A stack of four layers of electrons

Fermions with the Coulomb interaction fill parallel planes, each with density 1/(πr_s²) and a neutralizing background in that plane, with no tunnelling. In Hartree units, we bound the ground-state energy per particle, ε, for d = 4, 10 and 20.

Layer | Height z | Charge | r_s | Flavours | Principal masses
1 | 0 | −1 | 8 | 2 | 1, 9
2 | d | −1 | 10 | 1 | 1, 2
3 | 2d | −1 | 8 | 2 | 1, 5
4 | 3d | −1 | 8 | 2 | 2, 4

Bounds on ε are rounded outwards (lower ones down, upper ones up). Gaps and the trial's gain come from the printed numbers.

A layer with ν flavours has kinetic energy at least t = 1/(ν m r_s²), and its Fermi sea has the exchange energy −8/(3π√ν r_s), with m the masses' geometric mean and exchange reduced by the ellipse. From above, each layer is independently a sea, a polarized sea or a crystal (a polarized determinant of Gaussians on a triangular lattice). Let x be its share of the particles.

Layer | Share x | t | Exchange | Best state | Kinetic | Potential
1 | 25/91 | 0.00260 | −0.0697 | crystal | 0.0174 | −0.1243
2 | 16/91 | 0.00707 | −0.0842 | crystal | 0.0130 | −0.0974
3 | 25/91 | 0.00349 | −0.0721 | crystal | 0.0162 | −0.1218
4 | 25/91 | 0.00276 | −0.0745 | crystal | 0.0139 | −0.1266
So Σxt = 0.0037 and ε ≤ −0.104.

From below (Onsager, Lieb–Narnhofer), smear each charge of layer i, and its background, over a ball of radius Rᵢ, and let zᵢⱼ be the layers' distances. By Newton's theorem that can only lower repulsion. The smeared energy is positive, once the self-energies 3x/(5R) are added. A sheet's potential is −2πn|z|, so unsmearing the backgrounds costs xᵢ⟨|zᵢⱼ + h − h′| − zᵢⱼ⟩/r_s,j² for each ordered pair of layers, h and h′ being heights in their balls. Within a layer that's 18xR/(35r_s²). For hollow shells 3/5 and 18/35 become 1/2 and 2/3.

d = 4 | 1 | 2 | 3 | 4
R | 6.9 | 6.2 | 6 | 6.6
R/r_s | 0.86 | 0.62 | 0.75 | 0.83
self-energy | 0.0239 | 0.0170 | 0.0275 | 0.0250
own background | 0.0152 | 0.0056 | 0.0132 | 0.0146
The overlap 3–4 (6 + 6.6 > 4) costs 0.0057, 1–2 (6.9 + 6.2 > 4) costs 0.0041, 2–3 (6.2 + 6 > 4) costs 0.0033, 1–3 (6.9 + 6 > 8) costs 0.0004 and 2–4 (6.2 + 6.6 > 8) costs 0.0002. The remaining overlap 1–4 costs less than 0.0001. So ε ≥ 0.0037 − 0.0934 − 0.0486 − 0.0138, which certifies −0.153.

d = 10 | 1 | 2 | 3 | 4
R | 8.2 | 8.9 | 7.9 | 8.2
R/r_s | 1.0 | 0.89 | 0.99 | 1.0
self-energy | 0.0201 | 0.0119 | 0.0209 | 0.0201
own background | 0.0181 | 0.0080 | 0.0174 | 0.0181
The overlap 1–2 (8.2 + 8.9 > 10) costs 0.0005, 3–4 (7.9 + 8.2 > 10) costs 0.0005 and 2–3 (8.9 + 7.9 > 10) costs 0.0005. So ε ≥ 0.0037 − 0.0730 − 0.0616 − 0.0015, which certifies −0.133.

d = 20 | 1 | 2 | 3 | 4
R | 8.6 | 10.8 | 8.6 | 8.6
R/r_s | 1.1 | 1.1 | 1.1 | 1.1
self-energy | 0.0192 | 0.0098 | 0.0192 | 0.0192
own background | 0.0190 | 0.0098 | 0.0190 | 0.0190
No two layers' balls overlap. So ε ≥ 0.0037 − 0.0674 − 0.0668, which certifies −0.131.

ε ≥ | d = 4 | d = 10 | d = 20
equal shells | −0.160 (R = 5.1) | −0.138 (R = 6.6) | −0.137 (R = 7.2)
unequal shells | −0.160 | −0.138 | −0.136
unequal balls | −0.153 | −0.133 | −0.131
best gap/0.108, the trial's gain over Σxt | 45% | 27% | 25%